Stark shift of 1,1,1-trifluoroacetone at 15 kV/cm

Treat 1,1,1-trifluoroacetone (SMILES CC(=O)C(F)(F)F) as a rigid rotor with principal axes a, b and c, ignoring nuclear spin. Its calculated dipole (B3LYP/def2-SVPD) is 1.23 D along the a axis and 2.47 D along the b axis. With no angular momentum about the field, a state is a function of the field's direction n = (x, y, z) in the frame (a, b, c). In GHz, with its rounded rotational constants, a coupling of 0.5034 per D·kV/cm and L = −i n×∇ on the unit sphere,

H = 3.64 L_x² + 2.45 L_y² + 2 L_z² − 9.3x − 18.7y.

Bound its lowest eigenvalue E, and how well 15 kV/cm orients the dipole. All claims are about this model, not about experiment.

Bounds, including derived ones and any figure marked "at least", are rounded outwards (lower ones down, upper ones up), and the field term's minimum is rounded down. Gaps and percentages come from the printed bounds.

The field term alone gives E ≥ −20.8850. To use the kinetic energy, take Barta's bound E ≥ min Hψ/ψ with ψ = exp(k·n). The linear part of this local energy is (4.45k_x − 9.3)x + (5.64k_y − 18.7)y, when k_z = 0, and the rest is −3.64(n×k)_x² − 2.45(n×k)_y² − 2(n×k)_z². Cancelling the linear part, with k ≈ (2.09, 3.32, 0), proves E ≥ −50.8, worse than before. The better choice k = (0.75, 1.36, 0) has

Hψ/ψ ≈ −5.963x − 11.03y − 3.699x² + 4.08xy − 1.125y² − 8.111z².

Add 8.12(x² + y² + z² − 1), which is zero, and complete the squares:

4.421(x + 0.4615y − 0.6744)² + 6.054(y − 0.6837)² + 0.009331z² − 12.961.

Done in exact fractions, this gives E ≥ −12.97.

From above, k = (0.95, 1.7, 0) has |⟨n⟩| = coth 2|k| − 1/(2|k|) = 0.7440802, with |k| = 1.947434, and energy (0.7440802/1.947434)(2.225·0.95² + 2.82·1.7² − 9.3·0.95 − 18.7·1.7). Hence E ≤ −11.640.

For a convergent ladder, keep the spherical harmonics up to J, and within the rest replace the field term by its minimum, about −20.8850. That lowers H and leaves only shell J + 1 coupled; higher shells lie above 2(J + 2)(J + 3) − 20.8850. At J = 0 the coupled levels solve E = −9.3²/[3(−16.43 − E)] − 18.7²/[3(−15.24 − E)], the rest of shell 1 lies at −14.79, and the bound is the least of all these.

J | lower | Ritz (upper) | gap/|E| | time
0 | −23 | 0 | 196% | 4 ms
1 | −15.5 | −9.6 | 50% | 4 ms
2 | −11.95 | −11.49 | 3.9% | 4 ms
3 | −11.715 | −11.698 | 0.15% | 6 ms
4 | −11.70878 | −11.70846 | 0.0027% | 6 ms
5 | −11.708699 | −11.708694 | 4.3×10⁻⁵% | 7 ms
6 | −11.708698 | −11.708697 | 8.5×10⁻⁶% | 10 ms

So the exponentials miss E by 11% from below and 0.59% from above, and the ladder passes them at J = 2 and J = 3. Second-order perturbation theory, −(9.3²/4.45 + 18.7²/5.64)/3 = −27.1, is too low by at least 15. Harmonic libration about the field, with quanta 9.140 and 11.92, gives half their sum less 20.8850, or −10.36, too high by at least 1.3. Taken alone, the dipole along a gives [−4.0518, −4.0517] and the dipole along b gives [−9.9342, −9.9341]; their sum is too low by at least 2.2.

E is concave in the field, and its slope against the relative field is −√(9.3² + 18.7²)⟨cos⟩, for the angle between dipole and field. At 14.85 and 15.15 kV/cm it is at least −11.5531 and −11.86458, against at most −11.70869 midway. So (−11.5531 + 11.70869)/0.01 ≤ √(9.3² + 18.7²)⟨cos⟩ ≤ (−11.70869 + 11.86458)/0.01, and for 1,1,1-trifluoroacetone ⟨cos⟩ lies in [0.7449, 0.7465]. The last Ritz state has ⟨n⟩ = (0.362, 0.653, 0), uncertified, for a dipole along (0.445, 0.895, 0). The next eigenvalue of this H, 4.45 above E without a field, lies in [−2.244017, −2.244016] by the last row's matrices, which is 9.46468 to 9.46469 above it.

Gaps and ratios use the printed bounds unless stated. Intermediate decimals and uncertified values are each rounded from full precision, but the libration estimate uses the printed ones. The comparisons with E use the table's best bounds, which are tighter than the worked exponentials'.